Quantum energy of scalar vibrations on a three-dimensional net with coordination 2, 4 and 6 at T = 1/2

The infinite net has sites A, B, C and D in each cell (r₁,r₂,r₃). The bonds are A–A(0,1,0), A–A(0,0,1), A–B, A–D(−1,0,0), B–B(0,1,0), B–B(0,0,1), B–C, C–C(0,0,1), C–D and their translates, where a bare letter means cell 0. Each site has one displacement u, with mass 1. Bonds have energy ½κ(u − u′)², with κ = 1 on every bond. With ħ and Boltzmann's constant 1, bound W, the excess of the quantum over the classical mean energy per mode.

Bounds are rounded outwards (lower ones down, upper ones up), and the gaps between them come from the printed numbers.

W is the mean of g = T(y coth y − 1), y = √x, over the eigenvalues x = ω² of D, the matrix of force constants. As a sum of 2Tx/(x + ν²) over Matsubara frequencies ν, g(x) has derivatives of alternating sign. The absolute entries of D map the site weights (2, 2, 1, 1) to (23, 23, 9, 5), at most 23/2 times as much, so x ≤ 23/2.

Summing the squares in a row of Dᵏ gives the diagonal of D²ᵏ.
At A, D²: 6² + 6×1² = 42; D⁴: 42² + 5×12² + 8² + 8×2² + 10×1² = 2590; D⁶: 320² + 123² + 4×122² + 59² + 8×36² + 4×18² + 16² + 4×14² + 12² + 4×6² + 14×3² + 8×2² + 12×1² = 193708.
At B, D²: 6² + 6×1² = 42; D⁴: 42² + 5×12² + 10² + 10×2² + 8×1² = 2632; D⁶: 322² + 3×123² + 2×122² + 87² + 8×36² + 2×30² + 4×18² + 2×16² + 14² + 12² + 4×6² + 18×3² + 6×2² + 10×1² = 201064.
At C, D²: 4² + 4×1² = 20; D⁴: 20² + 10² + 2×8² + 6² + 2×2² + 8×1² = 680; D⁶: 112² + 87² + 2×56² + 33² + 2×30² + 3×16² + 3×12² + 2×10² + 8×3² + 4×2² + 12×1² = 30774.
At D, D²: 2² + 2×1² = 6; D⁴: 8² + 2×6² + 8×1² = 144; D⁶: 59² + 33² + 26² + 5×14² + 12² + 2×10² + 12×2² + 12×1² = 6630.

For k = 0, 1, …, the moments mₖ = ⟨xᵏ⟩ begin 1, 9/2, 55/2, 195, 3023/2, 12477, 108044, 971377. The means of (23/2 − x)xᵏ begin 7, 97/4, 485/4, 731, 19621/4, 70883/2.

A Gauss, Radau or Lobatto rule replaces the spectrum by a few weighted nodes with the same moments up to order K, fixing none, one or both ends of x's range as nodes. The others are the roots of a polynomial that is orthogonal under the weight which vanishes at those ends. The rule integrates a Hermite interpolant of g, whose remainder has one sign, so rules with a node at 0 give lower bounds and the others upper bounds.
K = 1: Lobatto gives (14/23) g(0) + (9/23) g(23/2), so W ≥ 0.469.
   Gauss gives g(9/2), so W ≤ 0.592.
K = 2: Radau gives (29/110) g(0) + (81/110) g(55/9), so W ≥ 0.555.
   Radau gives (196/225) g(97/28) + (29/225) g(23/2) ≈ 0.415 + 0.155, so W ≤ 0.570.
K = 3: Lobatto gives (43/230) g(0) + (97/130) g(5) + (20/299) g(23/2) ≈ 0 + 0.4804 + 0.0802, so W ≥ 0.5606.
   Gauss, from the roots of 29x² − 285x + 485, gives 0.5759 g(2.190) + 0.42405 g(7.6380) ≈ 0.1848 + 0.3786, so W ≤ 0.5634.
K = 4: Radau, from the roots of 485x² − 5757x + 14165, gives 0.1127 g(0) + 0.59984927 g(3.4817576) + 0.28748 g(8.3883) ≈ 0 + 0.287180 + 0.275115, so W ≥ 0.56229.
   Radau, from the roots of 4171x² − 34827x + 48403, gives 0.46521 g(1.7614) + 0.50279 g(6.5884) + 0.03200 g(23/2) ≈ 0.12282 + 0.40154 + 0.03838, so W ≤ 0.56274.
K = 5: Lobatto, from the roots of 48403x² − 485097x + 966409, gives 0.07829 g(0) + 0.5072459 g(2.742884) + 0.3927227 g(7.279160) + 0.0217384 g(23/2) ≈ 0 + 0.1981810 + 0.3382467 + 0.0260737, so W ≥ 0.562501.
   Gauss, from the roots of 152x³ − 2441x² + 10697x − 10649, gives 0.3638490 g(1.408537) + 0.48788 g(5.3450) + 0.148274 g(9.30563) ≈ 0.0783383 + 0.3312115 + 0.1530346, so W ≤ 0.562585.
K = 6: Radau, from the roots of 74543x³ − 1321099x² + 6717824x − 8843911, gives 0.04614 g(0) + 0.4084859 g(2.042034) + 0.4388329 g(6.004386) + 0.1065432 g(9.676223) ≈ 0 + 0.1231552 + 0.3262995 + 0.1130981, so W ≥ 0.562552.
   Radau, from the roots of 1160166x³ − 16498597x² + 63838629x − 56530459, gives 0.3171668 g(1.258784) + 0.4419329 g(4.665803) + 0.228352 g(8.29631) + 0.01254825 g(23/2) ≈ 0.0615514 + 0.2691974 + 0.2167665 + 0.0150508, so W ≤ 0.562567.

Gaps are relative to the last row's midpoint, W ≈ 0.563.
K | W ≥ | W ≤ | gap/W
6 | 0.562552 | 0.562567 | 0.0027%
7 | 0.5625591 | 0.5625617 | 0.00046%
8 | 0.56256057 | 0.56256100 | 7.6×10⁻⁵%
These rules and 16 exact moments took 0.1 s. The Wigner–Kirkwood series begins 3/4 − 11/36 + 13/63 − 3023/18900 ≈ 0.4908. At K = 8, knowing only x ≤ 23 gives W ≤ 0.56256127, and having no ceiling W ≤ 0.56256164, which multiply the gap by 1.6 and 2.5.

Taking diagonal elements on B alone, with moments 1, 6, 42, 322, 2632, 22576, …, bounds its kinetic energy per coordinate: 0.61170433 ≤ ⟨p²/2m⟩ ≤ 0.61170453, where classically it is 1/4.